⁷²Kr in Elliott's model with Majorana exchange and pairing: Casimir bounds

⁷²Kr is modelled as 16 protons and 16 neutrons in the pf shell, a finite basis of ten oscillator orbitals, outside ⁴⁰Ca. In MeV,
H = −0.02 Q·Q − 0.2 M − 0.4 P,
where Q = Σ √(16π/5) r²Y₂ is Elliott's quadrupole operator within the shell (oscillator length 1), M sums the exchange of positions over all pairs, and P is isovector pairing, which has the eigenvalue 10 on one fully coherent L = S = 0 pair. Bound the ground-state energy E.

After allowing for any numerical error, bounds are rounded outwards (lower ones down, upper ones up). Gaps come from the printed numbers.

E is at least the sum of the terms' separate minima, which group theory bounds. Q·Q = 4C − 3L(L + 1) ≤ 4C, with the SU(3) Casimir C = λ² + μ² + λμ + 3λ + 3μ. The orbital symmetry is a Young diagram of 32 boxes, with at most four columns (for the four spin–isospin states). Its greatest C comes from giving its rows to orbitals (n_z, n_x, n_y) in an extreme order, with λ = Σ(n_z − n_x) and μ = Σ(n_x − n_y). For [4 4 4 4 4 4 4 4],
4·(3,0,0) + 4·(2,1,0) + 4·(2,0,1) + 4·(1,2,0) + 4·(1,1,1) + 4·(1,0,2) + 4·(0,3,0) + 4·(0,2,1) = (40, 36, 20), so (λ, μ) = (4, 16) and C = 396.
M is fixed by the diagram, as pairs in a row minus pairs in a column: 48 − 112 = −64.
The best eight of the 15 diagrams are:
diagram | quanta | (λ, μ) | C | M | −0.08 C − 0.2 M
[4 4 4 4 4 4 4 4] | (40, 36, 20) | (4, 16) | 396 | −64 | −18.88
[4 4 4 4 4 4 4 3 1] | 4·(3,0,0) + 4·(2,1,0) + 4·(1,2,0) + 4·(2,0,1) + 4·(0,3,0) + 4·(1,1,1) + 4·(0,2,1) + 3·(1,0,2) + (0,1,2) = (39, 37, 20) | (2, 17) | 384 | −68 | −17.12
[4 4 4 4 4 4 4 2 2] | 4·(3,0,0) + 4·(2,1,0) + 4·(1,2,0) + 4·(2,0,1) + 4·(0,3,0) + 4·(1,1,1) + 4·(0,2,1) + 2·(1,0,2) + 2·(0,1,2) = (38, 38, 20) | (0, 18) | 378 | −70 | −16.24
[4 4 4 4 4 4 3 3 2] | 4·(3,0,0) + 4·(2,1,0) + 4·(2,0,1) + 4·(1,2,0) + 4·(1,1,1) + 4·(0,3,0) + 3·(1,0,2) + 3·(0,2,1) + 2·(0,1,2) = (39, 36, 21) | (3, 15) | 333 | −72 | −12.24
[4 4 4 4 4 4 4 2 1 1] | 4·(3,0,0) + 4·(2,1,0) + 4·(1,2,0) + 4·(2,0,1) + 4·(0,3,0) + 4·(1,1,1) + 4·(0,2,1) + 2·(1,0,2) + (0,1,2) + (0,0,3) = (38, 37, 21) | (1, 16) | 324 | −72 | −11.52
[4 4 4 4 4 4 3 3 1 1] | 4·(3,0,0) + 4·(2,1,0) + 4·(2,0,1) + 4·(1,2,0) + 4·(1,1,1) + 4·(0,3,0) + 3·(1,0,2) + 3·(0,2,1) + (0,1,2) + (0,0,3) = (39, 35, 22) | (4, 13) | 288 | −74 | −8.24
[4 4 4 4 4 4 3 2 2 1] | 4·(3,0,0) + 4·(2,1,0) + 4·(1,2,0) + 4·(2,0,1) + 4·(0,3,0) + 4·(1,1,1) + 3·(0,2,1) + 2·(1,0,2) + 2·(0,1,2) + (0,0,3) = (38, 36, 22) | (2, 14) | 276 | −76 | −6.88
[4 4 4 4 4 3 3 3 3] | 4·(3,0,0) + 4·(2,1,0) + 4·(1,2,0) + 4·(2,0,1) + 4·(0,3,0) + 3·(1,1,1) + 3·(0,2,1) + 3·(1,0,2) + 3·(0,1,2) = (38, 36, 22) | (2, 14) | 276 | −76 | −6.88

The SO(5) quasi-spin Casimir gives P = (32 − v)(14 − v)/8 + [t(t + 1) − T(T + 1)]/2, when v nucleons of isospin t are unpaired. For T ≥ 0, its greatest values are 56 at (v, t, T) = (0, 0, 0), 53 at (0, 0, 2), 46 at (0, 0, 4), 46 at (2, 1, 0) and 45 at (2, 1, 1). Together, E ≥ −18.88 − 0.4·56 = −41.28 MeV.

The density-matrix conditions DQG (⟨O†O⟩ ≥ 0 for O quadratic in the nucleon operators) and T1, T2 (⟨O†O + OO†⟩ ≥ 0 for cubic O) treat the terms together. The caps Q·Q ≤ 1584, M ≤ −64 and P ≤ 56 can be added to them. Gaps to the best upper bound are shares of the quadrupole energy's cap, 31.68 MeV, and the relaxations' means are uncertified.
method | bound | gap | ⟨Q·Q⟩ | ⟨M⟩ | ⟨P⟩ | time
separate minima | ≥ −41.28 | 48% | – | – | – | –
DQG | ≥ −44.40 | 58% | 1762.59 | −64.08 | 54.90 | 0.2 s
DQG, caps | ≥ −41.28 | 48% | 1584.00 | −64.00 | 56.00 | 0.2 s
DQG, T1, T2 | ≥ −36.77 | 33% | 1639.67 | −65.08 | 42.47 | 32 s
DQG, T1, T2, caps | ≥ −36.59 | 33% | 1584.00 | −65.23 | 44.87 | 26 s
Hartree–Fock | ≤ −26.16 | – | 1468.15 | −64.00 | 24.00 | 0.3 s

The DQG optimum exceeds Q·Q's cap by 178.59. Adding one cap alone raises its bound to −41.29 for Q·Q, and the others change nothing to these digits. With T1 and T2, the optimum exceeds Q·Q's cap by 55.67. In the best trial state, the terms fall short of their caps by 0.02·(1584 − 1468.15) ≈ 2.32 MeV (Q·Q), 0.2·(−64 − (−64.00)) ≈ 0 MeV (M) and 0.4·(56 − 24.00) ≈ 12.80 MeV (P). In all, −36.59 ≤ E ≤ −26.16 MeV, with the lower bound from the row for DQG, T1, T2 and caps, whose own certificate isn't printed. Since no other term can pass its cap, the ground state has ⟨Q·Q⟩ ≥ (26.16 − 0.2·(−64) − 0.4·56)/0.02 ≥ 828.